Is there a bond in the 3dσ state of BLi⁷⁺?

An electron in ℝ³ has H = −½Δ − 5/r_A − 3/r_B in atomic units, with A and B fixed R apart. In ξ = (r_A+r_B)/R and η = (r_B−r_A)/R, the level that becomes 3d in the united atom, 3dσ, has axial angular momentum m = 0, no node in ξ and 2 nodes in η. With its energy E(R), does W = E + 15/R have a well, or dip under its limit at infinite R?

Bounds are rounded outwards (lower ones down, upper ones up), with distances after "good to" rounded up. The percentage and the limit on t come from the printed numbers, and are rounded down.

1sσ, 2pσ and 3dσ never cross, so at large R they end at −25/2 (n = 1 on A), −9/2 (n = 1 on B) and −25/8 (n = 2 on A), 3dσ with parabolic numbers n₁ = 0, n₂ = 1. There W ≈ −25/8 + 12/R − 9/(5R²) − 18/(25R³) (uncertified), which repels at long range through the charges 3 and 4 of the fragments.

With E = −2p²/R², 2r_Ar_B(H−E) is the sum of X = −∂(ξ²−1)∂ + p²(ξ²−1) − 8Rξ on ξ > 1 and Y = −∂(1−η²)∂ + p²(1−η²) − 2Rη on |η| < 1. X's lowest eigenvalue α and Y's third β grow with p and cancel at the level, so 3dσ lies above a trial energy exactly when α + β > 0 there. On Laguerre and Legendre series, X and Y are diagonal plus a sum of squares. Dropping the squares beyond a cut gives exact floors under α and β, and zeroing the coefficients beyond it gives ceilings. At R = 4, cuts at N Laguerre and L Legendre terms give:
N | L | W ≥ | W ≤ | above −25/8?
2 | 4 | −9.47 | 0.46 | undecided
2 | 6 | −1.00 | −0.12 | yes
2 | 8 | −0.33 | −0.25 | yes
2 | 10 | −0.27 | −0.26 | yes

By the virial theorem the product RE falls as R grows, with slope −⟨−½Δ⟩. So a floor under E at R keeps W ≥ −25/8 inwards as far as (RE + 15)/(−25/8). From R = 30:
E(30) ≥ −3.23, so RW ≥ 30×(−3.23) + 15 = −81.9, good to 26.3.
E(26.3) ≥ −3.25, so RW ≥ 26.3×(−3.25) + 15 = −70.475, good to 22.6.
E(22.6) ≥ −3.27, so RW ≥ 22.6×(−3.27) + 15 = −58.902, good to 18.9.
E(18.9) ≥ −3.29, so RW ≥ 18.9×(−3.29) + 15 = −47.181, good to 15.1.
E(15.1) ≥ −3.34, so RW ≥ 15.1×(−3.34) + 15 = −35.434, good to 11.4.
E(11.4) ≥ −3.41, so RW ≥ 11.4×(−3.41) + 15 = −23.874, good to 7.7.
E(7.7) ≥ −3.55, so RW ≥ 7.7×(−3.55) + 15 = −12.335, good to 4.
E(4) ≥ −4.02, so RW ≥ 4×(−4.02) + 15 = −1.08, good to 0.4.
E(0.4) ≥ −3.68, so RW ≥ 0.4×(−3.68) + 15 = 13.528, which isn't negative.
These 9 steps (50 ms) prove W ≥ −25/8 for all R ≤ 30. They exclude neither a well above −25/8 nor one beyond 30. The 12/R alone would allow steps of 12/(25/8) ≈ 3.84; the first is 3.7, and the shortest but the last 3.6.

At R = 4, E ≤ −4.011 lies at least 0.886 under −25/8, which is at least 23.6% of the repulsion 15/4. Multiplying both charges by t and dividing R by t multiplies E by t² and the repulsion by t³, so 3dσ would dip under its limit for t < 0.236.